Charge transfer with five strictly correlated electrons on 6 sites of a Lieb lattice

A finite lattice model has five electrons, at most two per site. The sites are A (0,0), B (1,0), C (2,0), D (1,1), E (1,2), F (2,2):

  A B C
    D
    E F

The softened Coulomb pair energy 300/√(r² + 9) is rounded to w = 95, 90, 83, 80, 73 at squared distances r² = 1, 2, 4, 5, 8. A pair on one site has w = 100. For 0 ≤ x ≤ 1 the mean occupations are ρ = A 1.9 − x, B 0.8, C x, D 1.7 − x, E 0.6, F x. A plan is a mixture of configurations (lists of occupied sites) with these means, and V(x) is the least mean repulsion of any plan.

The pair energies are
    A   B   C   D   E   F
A 100  95  83  90  80  73
B     100  95  95  83  80
C         100  90  80  83
D             100  95  90
E                 100  95
F                     100

Lower bounds. For a potential u on the sites, let c be the least of repulsion minus summed u over the 126 configurations. Averaging over a plan gives V(x) ≥ c + Σ u_i ρ_i(x), a line of slope u_C + u_F − u_A − u_D. Each u below is optimal at the stated x, and a configuration that attains c is in brackets.
1. At x = 0, u = (46, 54, 20, 61, 24, 0) has c = 940 − 268 = 672 (AABDD) and Σuρ = 248.7 − 87x, so V ≥ 920.7 − 87x.
2. At x = 1, u = (3, 30, 16, 35, 8, 0) has c = 874 − 84 = 790 (ABCDF) and Σuρ = 94 − 22x, so V ≥ 884 − 22x.
3. Lines 1 and 2 cross at x ≈ 0.56, where u = (21, 36, 15, 43, 16, 0) has c = 871 − 116 = 755 (AACDE) and Σuρ = 151.4 − 49x, so V ≥ 906.4 − 49x.
4. Lines 1 and 3 cross at x ≈ 0.38, where u = (36, 48, 20, 53, 18, 0) has c = 881 − 173 = 708 (AABDF) and Σuρ = 207.7 − 69x, so V ≥ 915.7 − 69x.
5. Lines 2 and 3 cross at x ≈ 0.83, where u = (15, 34, 17, 39, 12, 0) has c = 855 − 86 = 769 (AACDF) and Σuρ = 129.2 − 37x, so V ≥ 898.2 − 37x.
6. Lines 1 and 4 cross at x ≈ 0.28, where u = (44, 52, 20, 59, 24, 0) has c = 903 − 223 = 680 (AABDE) and Σuρ = 239.9 − 83x, so V ≥ 919.9 − 83x.
7. Lines 3 and 4 cross at x ≈ 0.47, where u = (27, 42, 17, 47, 18, 0) has c = 871 − 136 = 735 (AACDE) and Σuρ = 175.6 − 57x, so V ≥ 910.6 − 57x.
8. Lines 3 and 5 cross at x ≈ 0.68, where u = (17, 34, 15, 41, 14, 0) has c = 855 − 90 = 765 (AACDF) and Σuρ = 137.6 − 43x, so V ≥ 902.6 − 43x.
9. Lines 2 and 5 cross at x ≈ 0.95, where u = (11, 34, 17, 39, 12, 0) has c = 864 − 91 = 773 (ABBEF) and Σuρ = 121.6 − 33x, so V ≥ 894.6 − 33x.
10. Lines 4 and 7 cross at x ≈ 0.43, where u = (30, 42, 14, 47, 18, 0) has c = 881 − 149 = 732 (AABDF) and Σuρ = 181.3 − 63x, so V ≥ 913.3 − 63x.
11. Lines 3 and 7 cross at x ≈ 0.53, where u = (25, 40, 17, 45, 16, 0) has c = 871 − 128 = 743 (AACDE) and Σuρ = 165.6 − 53x, so V ≥ 908.6 − 53x.
12. Lines 2 and 9 cross at x ≈ 0.96, where u = (9, 33, 16, 38, 11, 0) has c = 864 − 86 = 778 (ABBEF) and Σuρ = 114.7 − 31x, so V ≥ 892.7 − 31x.

Upper bounds. At both ends, and wherever the highest line changes, a plan attains it:
x = 0: 0.4 AABDD + 0.3 AADDE + 0.2 AABDE + 0.1 ABBDE costs 0.4·940 + 0.3·910 + 0.2·903 + 0.1·911 = 920.7.
Lines 1 and 6, x = 0.8/4 = 0.2: 0.3 ABBDE + 0.2 AABDE + 0.2 AACDD + 0.2 AADDF + 0.1 AADDE costs 0.3·911 + 0.2·903 + 0.2·906 + 0.2·886 + 0.1·910 = 903.3.
Lines 6 and 4, x = 4.2/14 = 0.3: 0.4 ABBDE + 0.3 AADDF + 0.2 AACDE + 0.1 AACDD costs 0.4·911 + 0.3·886 + 0.2·871 + 0.1·906 = 895.
Lines 4 and 10, x = 2.4/6 = 0.4: 0.4 AACDE + 0.2 ABBDE + 0.2 ABDDF + 0.1 AADDF + 0.1 ABBDF costs 0.4·871 + 0.2·911 + 0.2·898 + 0.1·886 + 0.1·893 = 888.1.
Lines 10 and 7, x = 2.7/6 = 0.45: 0.45 AACDE + 0.3 ABDDF + 0.1 ABBDE + 0.1 ABBDF + 0.05 ABBEF costs 0.45·871 + 0.3·898 + 0.1·911 + 0.1·893 + 0.05·864 = 884.95.
Lines 7 and 11, x = 2/4 = 0.5: 0.4 AACDE + 0.3 ABDDF + 0.1 ABBDF + 0.1 ABBEF + 0.1 ABCDE costs 0.4·871 + 0.3·898 + 0.1·893 + 0.1·864 + 0.1·886 = 882.1.
Lines 11 and 3, x = 2.2/4 = 0.55: 0.3 ABDDF + 0.25 AACDE + 0.2 ABCDE + 0.15 ABBEF + 0.1 AACDF costs 0.3·898 + 0.25·871 + 0.2·886 + 0.15·864 + 0.1·855 = 879.45.
Lines 3 and 8, x = 3.8/6 = 19/30: 0.3 ABDDF + 4/15 AACDF + 0.2 ABCDE + 1/6 ABCEE + 1/15 ABBEF costs 0.3·898 + (4/15)·855 + 0.2·886 + (1/6)·859 + (1/15)·864 = 26261/30.
Lines 8 and 5, x = 4.4/6 = 11/15: 0.3 ACDDF + 4/15 ABBEF + 0.2 ABCDE + 1/6 AACDF + 1/15 ABCEE costs 0.3·879 + (4/15)·864 + 0.2·886 + (1/6)·855 + (1/15)·859 = 13066/15.
Lines 5 and 9, x = 3.6/4 = 0.9: 0.3 ABCEF + 0.3 ACDDF + 0.2 ABCDF + 0.1 ABBEF + 0.1 ABCEE costs 0.3·847 + 0.3·879 + 0.2·874 + 0.1·864 + 0.1·859 = 864.9.
Lines 9 and 12, x = 1.9/2 = 0.95: 0.45 ABCEF + 0.3 ACDDF + 0.15 ABCDF + 0.05 ABBEF + 0.05 BBCEE costs 0.45·847 + 0.3·879 + 0.15·874 + 0.05·864 + 0.05·882 = 863.25.
Lines 12 and 2, x = 8.7/9 = 29/30: 8/15 ABCEF + 4/15 ACDDF + 2/15 ABCDF + 1/30 BBCEE + 1/30 BBDDF costs (8/15)·847 + (4/15)·879 + (2/15)·874 + (1/30)·882 + (1/30)·920 = 12941/15.
x = 1: 0.5 ABCEF + 0.3 ACDDF + 0.1 ABCDF + 0.1 BBCEF costs 0.5·847 + 0.3·879 + 0.1·874 + 0.1·874 = 862.
Mixing neighbouring plans attains it in between, so V is exact throughout. Its greatest sag below its end-to-end chord is 9.34, and relative to that the largest gap was 77% with 2 lines, 19% with 3 or 4, 5.1% with 5 or 6, 3.2% with 7, 2.0% with 8, 1.6% with 9, 1.1% with 10 and 0.29% with 11.

At a kink two potentials are optimal, so their difference stops a combination of counts n from fluctuating:
x | slope | in every optimal plan
0.2 | −87 → −83 | n(CEF) = 1
0.3 | −83 → −69 | 3n(CF) + n(B) − n(A) = 1, and also n(DE) = 2
0.4 | −69 → −63 | n(EF) = 1
0.45 | −63 → −57 | n(C) − n(A) = −1
0.5 | −57 → −53 | n(CF) = 1
0.55 | −53 → −49 | 2n(EF) + n(CD) = 4
19/30 | −49 → −43 | n(CF) − n(A) = 0
11/15 | −43 → −37 | 2n(C) + n(BF) = 3
0.9 | −37 → −33 | n(A) = 1
0.95 | −33 → −31 | n(F) − n(A) = 0
29/30 | −31 → −22 | n(CF) − n(A) = 1
For any bias b between −83 and −69, V(x) − bx is least at x = 0.3.